Bound states of a network with eight attractive vertices and one lead

The wires are AB, AC, AD, BE, CL, EF, FG, GH, GI, GJ, IK, IL, JM, KM, KN, MN of length 1. A half-infinite lead starts at C. A continuous ψ has the energy ∫ψ′² + Σαψ(vertex)², with α = −2 at B, F, G, J, L and N; α = −1 at E and M; α = 0 at A, C, D, H, I and K. Count the levels λ = −κ² below the continuum, and bound them.

Bounds on λ and κ are rounded outwards (lower ones down, upper ones up), and for the supersolution κ coth κℓ is rounded down and κ/sinh κℓ up. Percentages and factors come from the printed bounds, and are rounded up.

For given vertex values, named after the vertices, the least energy is approached with ψ linear on the wires and nearly constant on the leads:

3A² + 2C² + D² + E² + 2G² + H² + 3I² + 3K² + 2M² − 2AB − 2AC − 2AD − 2BE − 2CL − 2EF − 2FG − 2GH − 2GI − 2GJ − 2IK − 2IL − 2JM − 2KM − 2KN − 2MN
= (D − A)² + (H − G)² + 2(A − B/2 − C/2)² − (1/2)(B + C + 2E)² + 2(C + E/2 − L/2)² + (5/2)(E − 2F/5 + L/5)² − (2/5)(F + 5G/2 − L/2)² − (1/2)(L + G + 2I)² + 4(G − J/4)² + 5(I − K/5)² − (1/4)(J + 4M)² + (14/5)(K − 5M/14 − 5N/14)² + (79/14)(M − 19N/79)² − (54/79)N².

With five negative squares, there are exactly five negative levels.

Cutting every wire at its midpoint lowers all levels, and forcing ψ = 0 at a vertex's neighbours raises the lowest. Either way, each attractive vertex is left at the centre of a star, whose κ solves one equation.

vertex | cut star | pinned star
B, F, J, L, N | κ[2 tanh(κ/2)] = 2, κ ≤ 1.544 | unbound: Σ1/ℓ = 2 ≥ 2
E | κ[2 tanh(κ/2)] = 1, κ ≤ 1.044 | unbound: Σ1/ℓ = 2 ≥ 1
G | κ[4 tanh(κ/2)] = 2, κ ≤ 1.044 | unbound: Σ1/ℓ = 4 ≥ 2
M | κ[3 tanh(κ/2)] = 1, κ ≤ 0.84 | unbound: Σ1/ℓ = 3 ≥ 1

So λ₁ ≥ −2.39. No pinned star binds, though the network does.

For given vertex values, the least energy plus κ²∫ψ² is a quadratic form. Its matrix Q has the diagonal α + κ×(leads) + Σκ coth κℓ and the off-diagonals −κ/sinh κℓ. At κ = 1.23, (κ coth κℓ, κ/sinh κℓ) is (1.459, 0.787) for ℓ = 1. Rounded down and applied to (9, 40, 4, 5, 37, 50, 20, 11, 7, 29, 7, 10, 13, 18), Q gives

A: 4.377×9 − 0.787×(40 + 4 + 5) = 0.83
B: 0.918×40 − 0.787×(9 + 37) = 0.518
C: 4.148×4 − 0.787×(9 + 10) = 1.639
D: 1.459×5 − 0.787×9 = 0.212
E: 1.918×37 − 0.787×(40 + 50) = 0.136
F: 0.918×50 − 0.787×(37 + 20) = 1.041
G: 3.836×20 − 0.787×(50 + 11 + 7 + 29) = 0.381
H: 1.459×11 − 0.787×20 = 0.309
I: 4.377×7 − 0.787×(20 + 7 + 10) = 1.52
J: 0.918×29 − 0.787×(20 + 13) = 0.651
K: 4.377×7 − 0.787×(7 + 13 + 18) = 0.733
L: 0.918×10 − 0.787×(4 + 7) = 0.523
M: 3.377×13 − 0.787×(29 + 7 + 18) = 1.403
N: 0.918×18 − 0.787×(7 + 13) = 0.784

Such a positive vector with no negative row (a supersolution) makes Q positive semidefinite, so λ₁ ≥ −1.5129. In general Q has one negative pivot for each level below −κ². Take the pivots from A to N.

At κ = 1.218 they are 4.35, 0.760, 3.95, 1.27, 1.06, 0.314, 1.82, 1.11, 3.91, 0.403, 4.17, 0.512, 1.40, 0.046, and at 1.217 the negative one is N's −0.013, so −1.4836 ≤ λ₁ ≤ −1.4810.
At κ = 1.101 they are 4.12, 0.585, 3.64, 1.15, 0.525, −0.542, 4.75, 1.23, 3.97, 0.584, 3.95, 0.400, 1.77, 0.00026, and at 1.1 the negative ones are F's −0.56 and N's −0.0052, so −1.2123 ≤ λ₂ ≤ −1.2100.
At κ = 0.864 they are 3.71, 0.263, 2.96, 0.807, −2.47, 0.792, 1.96, 0.837, 3.12, −0.230, 3.58, 0.011, 0.966, 0.071, and at 0.863 the negative ones are E's −2.5, J's −0.24 and M's −0.030, so −0.7465 ≤ λ₃ ≤ −0.7447.
At κ = 0.84 they are 3.67, 0.233, 2.87, 0.748, −3.39, 0.684, 1.74, 0.768, 2.94, −0.461, 3.51, −0.037, 4.71, 0.0021, and at 0.839 the negative ones are E's −3.4, J's −0.47, L's −0.039 and N's −0.0025, so −0.7056 ≤ λ₄ ≤ −0.7039.
At κ = 0.468 they are 3.22, −0.145, 2.90, 1.33, 4.02, −0.087, 13.0, 1.00, 3.14, 0.065, 2.91, −0.926, −7.56, 0.0029, and at 0.467 the negative ones are B's −0.15, F's −0.088, L's −0.94, M's −7.7 and N's −0.0018, so −0.21903 ≤ λ₅ ≤ −0.21808.

Against those upper bounds, κ² of the deepest cut stars overstates the binding energies by at most 61%, 98%, a factor of 3.3, a factor of 3.4 and a factor of 11, and the supersolution, with κ set just above the numerical ground state's, overstates the first by at most 2.2%.

With R the inverse of the zero-energy form's matrix, changing one α by −1/Rᵥᵥ makes that form singular, and a level passes through zero.

vertex | α | Rᵥᵥ | the count becomes
A | 0 | 5/54 | 6 for α < −54/5
B | −2 | −73/54 | 4 for α ≥ −92/73 ≈ −1.26
C | 0 | 11/54 | 6 for α < −54/11 ≈ −4.91
D | 0 | 59/54 | 6 for α < −54/59 ≈ −0.915
E | −1 | 5/54 | 6 for α < −59/5
F | −2 | −50/27 | 4 for α ≥ −73/50 ≈ −1.46
G | −2 | 5/54 | 6 for α < −64/5
H | 0 | 59/54 | 6 for α < −54/59 ≈ −0.915
I | 0 | 11/54 | 6 for α < −54/11 ≈ −4.91
J | −2 | −68/27 | 4 for α ≥ −109/68 ≈ −1.60
K | 0 | 5/54 | 6 for α < −54/5
L | −2 | −55/54 | 4 for α ≥ −56/55 ≈ −1.02
M | −1 | 5/54 | 6 for α < −59/5
N | −2 | −79/54 | 4 for α ≥ −104/79 ≈ −1.32